Ground state of 10 particles with the Riesz repulsion 1/r² in a 2D harmonic trap

10 identical classical particles move in 2 dimensions, each with the energy U = ρ²/2 at distance ρ from the centre. Each of the 45 pairs adds v = 1/r², with r the straight-line distance. Enclose the lowest energy E₀ over all configurations.

Bounds are rounded outwards (lower ones down, upper ones up). Gaps come from the printed bounds.

The tangent in r² at r = 2.12 gives v ≥ 0.44499 − 0.049506r² (rounded outwards). As Σ_pairs r² ≤ 10 Σρ², each particle is left with U − 0.49506ρ² ≥ 0, and E₀ ≥ 20.02. A regular 10-gon at ρ = 1.69 has the distances 1.044, 1.987, 2.734, 3.215, 3.38. Unrounded, they give v = 0.917, 0.253, 0.134, 0.0968, 0.0875, with U = 1.4281, so E₀ ≤ 28.73.

The best of 600 numerical descents (one mirror line), with its particles grouped by ρ, and with distances and energies from the unrounded positions:
particles | ρ | azimuths φ (°) | nearest r | ΣU | Σv within
3 | 0.73 to 0.76 | 61 180 299 | 1.26 to 1.28 | 0.8162 | 1.8392
7 | 1.72 to 1.96 | 0 50 104 152 208 256 310 | 1.26 to 1.51 | 12.1389 | 4.0550
Pairs between rows add 7.0609. The total, verified and rounded up, gives E₀ ≤ 25.911.

Let K(x, x′) = Σ_m K_m(ρ, ρ′) cos m(φ − φ′). If each K_m is a positive semidefinite form in a few functions of ρ, then Σ_ij K, with i = j included, is a sum of squares. Subtracting it and sharing the one-body terms among the pairs gives E₀ ≥ 45 min [v − 2K(x, x′) + W(x) + W(x′)] with W = [U − K(x, x)]/9. With functions adapted to the trial configuration above, a semidefinite program picks K at sampled positions, and the minimum is then bounded rigorously on small cells, and far out by the growth of U. Its dual, the relaxed optimum, is a pair distribution that no configuration need have. The table gives its (uncertified) particle count and mean ρ in zones cut midway between the rows above. Gaps are relative to 10a|v′(a)| = 12.2, with a = 1.28 the median nearest distance.
functions for m = 0, 1, … | relaxed optimum | lower bound | gap | seconds
3 1 1 | 5.57 at 0.92, 4.43 at 1.85 | 21.91 | 33% | 4.6
3 2 1 1 1 | 3.83 at 1.07, 6.17 at 1.66 | 23.96 | 16% | 5.3
5 3 2 2 2 1 1 | 2.48 at 0.68, 7.52 at 1.77 | 25.592 | 2.6% | 6.4
6 4 4 3 3 3 2 2 1 1 1 | 2.56 at 0.68, 7.44 at 1.81 | 25.838 | 0.60% | 9.3
8 6 6 5 5 4 4 3 3 3 2 2 2 1 1 | 2.5 at 0.67, 7.5 at 1.81 | 25.867 | 0.36% | 16

A harmonic costs nothing on a thin ring where its own sum vanishes. On the trial's largest row, the unrounded angles give Σ_ij cos m(φ − φ′) = 0.003, 7×10⁻⁸, 0.14, 0.23, 0.0007, 0.08, 47.24, 0.24, 0.001, 1.71, 1.47, 0.02, 0.25, 42.24 for m = 1 to 14. Of the best kernel's gap of 0.044 (with shares from unrounded values), 36% is the trial's Σ_ij K, led by m = 0 (17%), m = 4 (8%) and m = 10 (4%). Passing from sampled positions to whole cells loses 13%, and the rest is pairs above the minimum.

The number n of particles with ρ < 1.25 is 3 in the trial and 2.5 in the best kernel's relaxed optimum. Once n is fixed, pairs with two, one or no particles there can have separate minima. For n = 3 a new kernel gives 3 × 0.586316 + 21 × 0.576078 + 21 × 0.572574 ≥ 25.880. One more kernel is made for n = 0 to 2 together and one for n = 4 to 10 together (43 s in all), and each n takes the best bound from any kernel, the earlier ones included:
n | E, at least
0 | 26.133
1 | 26.029
2 | 25.902
3 | 25.880
4 | 25.966
5 | 26.100
6 to 10 | 26.234
Bounds above 25.911 rule out all but n = 2 and 3 for a ground state. In all, 25.880 ≤ E₀ ≤ 25.911, a gap of 0.25% against the tangent's 48%.